Is Seidl's plan optimal for four electrons with a softened Coulomb repulsion?

On a continuous line, the unit cells from x = 0 to 11 have constant densities ρ = A 0.3, B 0.4, C 0.6, D 0.7, E 0.5, F 0.4, G 0.3, H 0.3, J 0.2, K 0.2, L 0.1. Pairs at distance d repel with w = 1/√(d² + 12.25). V is the least mean repulsion of any plan, a joint distribution of the 4 positions with density ρ.

Bounds on V are rounded outwards (lower ones down, upper ones up), and percentages come from the printed numbers. Numbers after “at least” are rounded down, and those after “within” up, as is the constant κ.

With ∫xρ = 18 and ∫x²ρ ≈ 108.933, the mean d² of a pair is at most (2/3)(108.933 − 324/4) ≈ 18.62, which would need a fixed centre of mass. As w is falling and convex in d², V ≥ 1.079.

The running totals of ρ are 0.3, 0.7, 1.3, 2, 2.5, 2.9, 3.2, 3.5, 3.7, 3.9, 4. Seidl's plan puts particles where they reach t, t + 1, t + 2 and t + 3, for t uniform in (0, 1), moving linearly through
t | positions | repulsion, at the unrounded positions
0 | 0, 2.5, 4, 6.33 | 1.252
0.2 | 0.67, 2.83, 4.4, 7 | 1.250
0.3 | 1, 3, 4.6, 7.33 | 1.250
0.5 | 1.5, 3.29, 5, 8 | 1.236
0.7 | 2, 3.57, 5.5, 9 | 1.198
0.9 | 2.33, 3.86, 6, 10 | 1.151
1 | 2.5, 4, 6.33, 11 | 1.101
Integrating over t gives V ≤ 1.214446. The plan would be optimal if w were convex in d, but w is concave below d ≈ 2.47. The tangent at d = 4.46 stays under w down to 0, and using it on that stretch makes w convex and gives V ≥ 1.183702. The two differ because neighbours come within 1.50.

A plan on cell centres becomes a continuous one, with the same distances, when all particles slide together across their cells. This one gives V ≤ 1.2145:
probability | cells | d | repulsion, rounded
0.1 | ADEG | 3, 4, 6, 1, 3, 2 | 0.21693 + 0.18814 + 0.14396 + 0.27472 + 0.21693 + 0.24807 = 1.28875
0.2 | ADEH | 3, 4, 7, 1, 4, 3 | 0.21693 + 0.18814 + 0.12778 + 0.27472 + 0.18814 + 0.21693 = 1.21264
0.1 | BDEH | 2, 3, 6, 1, 4, 3 | 0.24807 + 0.21693 + 0.14396 + 0.27472 + 0.18814 + 0.21693 = 1.28875
0.1 | BDEJ | 2, 3, 7, 1, 5, 4 | 0.24807 + 0.21693 + 0.12778 + 0.27472 + 0.16385 + 0.18814 = 1.21949
0.1 | BDFK | 2, 4, 8, 2, 6, 4 | 0.24807 + 0.18814 + 0.11452 + 0.24807 + 0.14396 + 0.18814 = 1.13090
0.1 | BDFL | 2, 4, 9, 2, 7, 5 | 0.24807 + 0.18814 + 0.10356 + 0.24807 + 0.12778 + 0.16385 = 1.07947
0.1 | CCFJ | 0, 3, 6, 3, 6, 3 | 0.28571 + 0.21693 + 0.14396 + 0.21693 + 0.14396 + 0.21693 = 1.22442
0.1 | CCFK | 0, 3, 7, 3, 7, 4 | 0.28571 + 0.21693 + 0.12778 + 0.21693 + 0.12778 + 0.18814 = 1.16327
0.1 | CCGG | 0, 4, 4, 4, 4, 0 | 0.28571 + 0.18814 + 0.18814 + 0.18814 + 0.18814 + 0.28571 = 1.32398

For a lower bound, take any plan and round each coordinate up or down at random, independently and without bias, to a mesh of spacing h. That adds a variance of h²/6 on average, so if w″ ≤ κ the repulsion rises by at most κh²/6 for each pair, or κh² in all. Here w″ peaks at d² = 18.375, and κ = 0.00473 suffices. Whatever the plan, each cell's weight goes equally to its ends, giving node occupations m. So for any potential u on the nodes, the rounded plan costs at least the mesh bound, Σmu + min(repulsion − Σu), minimized over all their configurations. For h = 1, with an optimal u rounded:
x = 0, 1, 2, 3, 4, 5, 6, 7, 8, 9, 10, 11: m = 0.15, 0.35, 0.5, 0.65, 0.6, 0.45, 0.35, 0.3, 0.25, 0.2, 0.15, 0.05; u = 0.1334, 0.2066, 0.2798, 0.3327, 0.3526, 0.3401, 0.3089, 0.2469, 0.1737, 0.1089, 0.0507, 0
Rounded down, Σmu is 1.06807 and the minimum is 0.13808, with particles at 2, 4, 5 and 9.

Finer meshes, with upper bounds from sliding plans across cells of side h (the best of which stands for V in gap/V), give
h | nodes | mesh bound | κh², rounded up | V ≥ | V ≤ | gap/V | time
1 | 12 | 1.2061 | 0.0048 | 1.2013 | 1.2145 | 1.1% | 0.03 s
1/2 | 23 | 1.2093 | 0.0012 | 1.2081 | 1.2115 | 0.28% | 0.05 s
1/4 | 45 | 1.21005 | 0.00030 | 1.20975 | 1.21058 | 0.069% | 0.1 s
1/8 | 89 | 1.210258 | 0.000074 | 1.210184 | 1.210395 | 0.017% | 2 s

In the finest mesh plan, particles can coincide, and the centre of mass has variance 0.27, against 0.58 in Seidl's. A particle's mean distance to its nearest neighbour, by its cell, is (uncertified)
cell | A | B | C | D | E | F | G | H | J | K | L
Seidl's plan | 2.25 | 1.79 | 1.54 | 1.61 | 1.59 | 1.93 | 2.39 | 2.80 | 3.25 | 3.75 | 4.33
mesh plan | 3.10 | 1.85 | 0.53 | 1.07 | 0.92 | 2.37 | 0.89 | 3.17 | 3.54 | 4.03 | 4.66

The best of these bounds are 1.210184 ≤ V ≤ 1.210395, so Seidl's plan is too high by at least 0.33%. Changing the range in w = 1/√(d² + s), and taking the better of the mesh h = 1/8 and the bounds from Seidl's plan:
s | V ≥ | V ≤ | Seidl's plan | which is
1 | 1.8962 | 1.8963 | 1.8963 | optimal, as the tangent at d = 1.28 leaves w unchanged at all its distances
4 | 1.58433 | 1.58467 | 1.58467 | within 0.022%, but not proved optimal
30.25 | 0.89880 | 0.89889 | 0.90377 | too high by at least 0.54%
110.25 | 0.53248 | 0.53252 | 0.53461 | too high by at least 0.39%